Free energy of a spin-1 Heisenberg cluster of six sites

Quantum spins a, b, c, d, e, f of size 1 have H = ΣJ S·S′ = a·c + a·e + b·d + d·f + 2 (a·d + b·c). With ħ and Boltzmann's constant 1, bound F = −T ln Z at T = 3.

Bounds are rounded outwards (lower ones down, upper ones up), and the gaps between them come from the printed numbers.

There are 3⁶ = 729 states. With X = S(S + 1) = 2, the means mₙ of Hⁿ over them are m₁ = 0, m₂ = ΣJ²XX′/3 = (4×2² + 2×4×2²)/3 = 16 and, with no triangles, m₃ = −ΣJ³XX′/6 = −(4×2² + 2×8×2²)/6 = −40/3. Exact integer traces give the next ones as 2048/3, −15560/9, 1135760/27, −5231240/27.

Adding angular momenta, a·(c + e) ≥ −3, 2 a·d ≥ −4, 2 b·c ≥ −4 and d·(b + f) ≥ −3, so H ≥ −14. Parallel spins give the ceiling 8.

Z/729 is the mean over the spectrum of φ(x) = exp(−(1/3)x), whose derivatives alternate in sign. A Gauss, Radau or Lobatto rule replaces the spectrum by a few weighted nodes with the same first K moments. It fixes none, one or both of those two ends as nodes, and the others are the roots of an orthogonal polynomial. By Hermite's remainder it overestimates Z if it has a node at −14, and otherwise underestimates it.
K = 2: Radau gives (4/53) φ(−14) + (49/53) φ(8/7) ≈ 8.026 + 0.632, so F ≥ −26.251.
   Radau gives (4/5) φ(−2) + (1/5) φ(8) ≈ 1.558 + 0.014, so F ≤ −21.132.
K = 3: Lobatto gives (164/5203) φ(−14) + 0.82456 φ(−31/36) + (505/3509) φ(8) ≈ 3.3520 + 1.0987 + 0.0100, so F ≥ −24.261.
   Gauss, from the roots of 6x² + 5x − 96, gives 0.4482 φ((−5 − √2329)/12) + 0.5518 φ((−5 + √2329)/12) ≈ 1.9678 + 0.1659, so F ≤ −22.048.
K = 4: Radau, from the roots of 303x² − 402x − 4100, gives 0.01228 φ(−14) + 0.5585 φ(−3.074) + 0.4292 φ(4.401) ≈ 1.306 + 1.556 + 0.099, so F ≥ −23.032.
   Radau, from the roots of 123x² + 570x − 1033, gives 0.26079 φ(−6.0275) + 0.65719 φ(1.3933) + 0.08202 φ(8) ≈ 1.9447 + 0.4130 + 0.0057, so F ≤ −22.355.
K = 5: Lobatto, from the roots of 9057x² + 22974x − 92423, gives 0.005780 φ(−14) + 0.35831 φ(−4.7053) + 0.5694 φ(2.169) + 0.06650 φ(8) ≈ 0.615 + 1.720 + 0.276 + 0.005, so F ≥ −22.660.
   Gauss, from the roots of 561x³ + 1278x² − 22871x − 12968, gives 0.14466 φ(−7.3787) + 0.6071 φ(−0.5540) + 0.2482 φ(5.655) ≈ 1.692 + 0.730 + 0.038, so F ≤ −22.475.
K = 6: Radau, from the roots of x³ − 0.1766x² − 37.51x + 10.10, gives 0.0027012 φ(−14) + 0.2139 φ(−6.169) + 0.5860 φ(0.2694) + 0.1974 φ(6.076) ≈ 0.2873 + 1.6721 + 0.5357 + 0.0260, so F ≥ −22.550.
   Radau, from the roots of x³ + 6.799x² − 19.82x − 61.09, gives 0.088282 φ(−8.300) + 0.4844 φ(−2.064) + 0.38003 φ(3.565) + 0.047239 φ(8) ≈ 1.404 + 0.964 + 0.116 + 0.003, so F ≤ −22.508.

Twenty traces took 0.3 s. Gaps are relative to −T ln 729 − F, which is 2.74 at the last row's midpoint, and K = 11 is skipped.
K | F ≥ | F ≤ | gap
6 | −22.550 | −22.508 | 1.5%
7 | −22.5255 | −22.5172 | 0.30%
8 | −22.5207 | −22.5191 | 0.058%
9 | −22.51967 | −22.51942 | 0.0091%
10 | −22.519522 | −22.519487 | 0.0013%
12 | −22.51949719 | −22.51949660 | 2.2×10⁻⁵%
For the lower bound at K = 6, the bond-by-bond floor −16 gives −22.564, and the floor −11.19 from a certified diagonalization gives −22.533.

The susceptibility has χT = tr M²e^(−H/T)/Z, with M = ΣSᶻ. The same rules bound that trace, on the spectrum weighted by M², and it is divided by the opposite bound on Z. The mean of M² over all states is ΣX/3 = 4, that of M²H is (2/9)ΣJXX′ = 64/9, and higher powers of H give 2032/27, 7264/27, 85232/27, 984896/81. With K = 12:
T | F ≥ | F ≤ | χT ≥ | χT ≤
12 | −79.780 | −79.779 | 3.447 | 3.448
6 | −40.927 | −40.926 | 2.978 | 2.979
3 | −22.520 | −22.519 | 2.268 | 2.269
3/2 | −14.868 | −14.867 | 1.498 | 1.500
3/4 | −12.40 | −12.28 | 0.77 | 1.15